Temple and Schur bounds for Ni₂Cu₂ as a cubane

Sites 1, 3 are Ni²⁺ (s = 1); sites 2, 4 are Cu²⁺ (s = 1/2). H = Σ J Sᵢ·Sⱼ over 6 bonds (model values, cm⁻¹):
J = 70 on 2–4
J = 25 on 2–3
J = 20 on 1–2, 1–4, 3–4
J = 10 on 1–3
Bound E(S), the lowest energy of total spin S, and find the ground state's spin.

Bounds are rounded outwards (lower ones down, upper ones up), and the squared elements w and the terms of Schur's sum are rounded up. Errors and differences come from the printed numbers.

With S(…) summing spins, H is H₀ = 10 S₁·S₃ + 70 S₂·S₄ + 20 S(1,3)·S(2,4) plus V = 5 S₂·S₃. If S(1,3) and S(2,4) have spins a and b, H₀ has Kambe's levels ε = −5 a(a+1) + 25 b(b+1) + 10 S(S+1) − 72.5. Also 5 S₂·S₃ ≥ −5×(1/2)×(1 + 1) = −5.

By Weyl, a sector's nth level is at least its nth ε − 5; ρ is this bound for n = 2. Its first Kambe state has ⟨H⟩ = η ≥ E, where each bond of V adds J × projection factors × the dot product of the groups it joins. V's squared elements w to other states follow from 6j symbols, and only nonzero ones are listed. Temple gives E ≥ η − Σw/(ρ − η) if η < ρ. The Schur complement gives E ≥ L if L < ρ and Σ w/(ε − 5 − L) ≤ η − L.

S = 1, 4 multiplets: (a, b) = (1, 0) at ε = −62.5, (2, 1) at −32.5, (1, 1) at −12.5, (0, 1) at −2.5.
  η = −62.5 + 0 = −62.5, and ρ = −37.5.
  To (2, 1) at −32.5: w = 5²×5/24 < 5.209
  To (1, 1) at −12.5: w = 5²×1/8 = 3.125
  To (0, 1) at −2.5: w = 5²×1/6 < 4.167
  Temple: E ≥ −62.5 − 12.501/25 ≥ −63.001.
  Schur: L = −62.85 works, as 5.209/25.35 + 3.125/45.35 + 4.167/55.35 ≤ 0.2055 + 0.069 + 0.0753 = 0.3498 ≤ 0.35.

S = 0, 2 multiplets: (a, b) = (0, 0) at ε = −72.5, (1, 1) at −32.5.
  η = −72.5 + 0 = −72.5, and ρ = −37.5.
  To (1, 1) at −32.5: w = 5²×1/2 = 12.5
  Temple: E ≥ −72.5 − 12.5/35 ≥ −72.858.
  Schur: L = −72.854 works, as 12.5/35.354 ≤ 0.3536 ≤ 0.354.

Diagonalization certifies −62.8262 ≤ E(1) ≤ −62.8261. Errors from that upper end, relative to η − E ≈ −62.5 + 62.8261 = 0.3261, with Schur and Ritz keeping the lowest Kambe states exactly:
  Weyl: ≥ −67.5 (1433%)
  Temple: ≥ −63.001 (54%)
  1 state: ≥ −62.85 (7.3%), ≤ −62.5 (100%)
  2 states: ≥ −62.8300 (1.2%), ≤ −62.696 (40%)
  3 states: ≥ −62.8330 (2.1%), ≤ −62.750 (23%)
Schur's bound holds at every size, but need not rise with it.
With the true second level, about −36.19, in place of ρ, Temple's formula would give −62.5 − 12.501/26.31 ≈ −62.975, an error of 46%.

For other spins Weyl gives E(2) ≥ −47.5 from (2, 0), E(3) ≥ 62.5 from (2, 1). So S = 0 is lowest, by between −62.8262 + 72.5 = 9.6738 and −62.8261 + 72.854 = 10.0279 cm⁻¹.